Quantum free energy of two quartic wells joined by a spring at T = 1

With ħ and Boltzmann's constant 1, H = (p_x² + p_y²)/2 + V on the whole plane, and V = 2(x − y)² + (1/2)x⁴ + 2y⁴. Bound F = −T ln Z, where Z = tr e^(−H/T).

Bounds are rounded outwards (lower ones down, upper ones up), and the gaps between them come from the printed numbers, unless stated otherwise.

Expanded, V = (1/2)x⁴ + 2y⁴ + 2x² − 4xy + 2y².

Take a Gaussian state centred at 0 with covariances [1/3, 1/9; 1/9, 2/9] in position and [3/2, −1/4; −1/4, 7/4] in momentum. By Wick, ⟨x⁴⟩ = 1/3, ⟨y⁴⟩ = 4/27, ⟨x²⟩ = 1/3, ⟨xy⟩ = 1/9 and ⟨y²⟩ = 2/9, so ⟨H⟩ = 13/8 + 1/6 + 8/27 + 2/3 − 4/9 + 4/9 = 595/216. The covariances' product has eigenvalues (n + ½)² = (15 − 2√5)/36, (15 + 2√5)/36, and those Bose occupations give the entropy S = Σ[(n + 1)ln(n + 1) − n ln n] ≈ 0.7738. Any state has ⟨H⟩ − TS ≥ F (Gibbs–Bogoliubov), so F ≤ 1.9809.

Oscillator states |n,m⟩ of frequencies 5/2 and 3 have ⟨H⟩ = (3/25)n² + (1/3)m² + (217/100)n + (5/2)m + 467/200, whose lowest values are 2.335, 4.625, 5.168, 7.155, 7.458, 8.668. By Peierls's inequality their Boltzmann factors sum to at most Z, so all those with n, m ≤ 17 together give F ≤ 2.1720.

From below, V = (12/5)x² − 4xy + (18/5)y² − 2/5 + P with P = (1/2)(x² − 2/5)² + 2(y² − 2/5)² ≥ 0. Dropping P lowers every level, and leaves a harmonic well with floor −2/5, Hessian [24/5, −4; −4, 36/5] and ω² = (30 − 2√109)/5, (30 + 2√109)/5. The floor plus Σ T ln(2 sinh(ω/2T)), about −0.40000 + 0.37535 + 1.55296, gives F ≥ 1.5283.

Golden–Thompson, tr e^(A+B) ≤ tr e^A e^B, puts F above its classical value: Z ≤ (T/2π) ∫e^(−V/T). The first factor is 0.159155, and interval arithmetic puts the integral at most 1.6058, so F ≥ 1.3642.

Jensen's inequality for paths about their centroid (Feynman–Hibbs) smears V with variance 1/(12T) = 1/12 into (1/2)x⁴ + 2y⁴ + (9/4)x² − 4xy + 3y² + 37/96. The same formula then bounds Z from below, with an integral of at least 0.85112, so F ≤ 1.9991.

Another split, picked for its gap in a larger basis, is V = 5x² − 4xy + 8y² − 9 + P with P = (1/2)(x² − 3)² + 2(y² − 3/2)². Now keep P, and let Π project on the harmonic well's states of few quanta. The levels of ΠHΠ bound F from above. Replacing P by the smaller PΠ(ΠPΠ)⁻¹ΠP (Bazley–Fox) bounds it from below, and changes only finitely many harmonic levels, so the rest sum exactly. Gaps are relative to the estimated mean energy above V's minimum, Δ ≈ 2.66.
quanta | states | F ≥ | F ≤ | gap/Δ | time
1 | 3 | −0.368 | 2.218 | 97% | <0.01 s
2 | 6 | 1.415 | 2.022 | 23% | <0.01 s
4 | 15 | 1.938 | 1.951 | 0.49% | <0.01 s
6 | 28 | 1.94459 | 1.94525 | 0.025% | <0.01 s
8 | 45 | 1.944764 | 1.944823 | 0.0022% | 0.01 s
12 | 91 | 1.9447774 | 1.9447781 | 2.6×10⁻⁵% | 0.04 s
With 15 states the first levels lie in [2.1867, 2.1877], [3.79, 3.82], [5.513, 5.524], [5.71, 5.75], [7.17, 7.53], [7.50, 8.48]. With the first split, 45 states would leave an unrounded gap of 0.053% of Δ. That split's harmonic bound beats the first row's lower bound.

These are the bounds on F over a range of temperatures, with each simple method's parameters chosen anew.
T | harmonic: F ≥ | classical: F ≥ | 91 states | Gaussian: F ≤ | Peierls: F ≤ | Hibbs: F ≤
2 | 0.046 | 0.389 | [0.752, 0.753] | 0.840 | 1.101 | 0.765
1 | 1.528 | 1.364 | [1.944, 1.945] | 1.981 | 2.172 | 2.000
1/2 | 1.863 | 1.272 | [2.166, 2.167] | 2.186 | 2.325 | 2.433
1/4 | 1.914 | 0.933 | [2.186, 2.187] | 2.203 | 2.331 | 3.371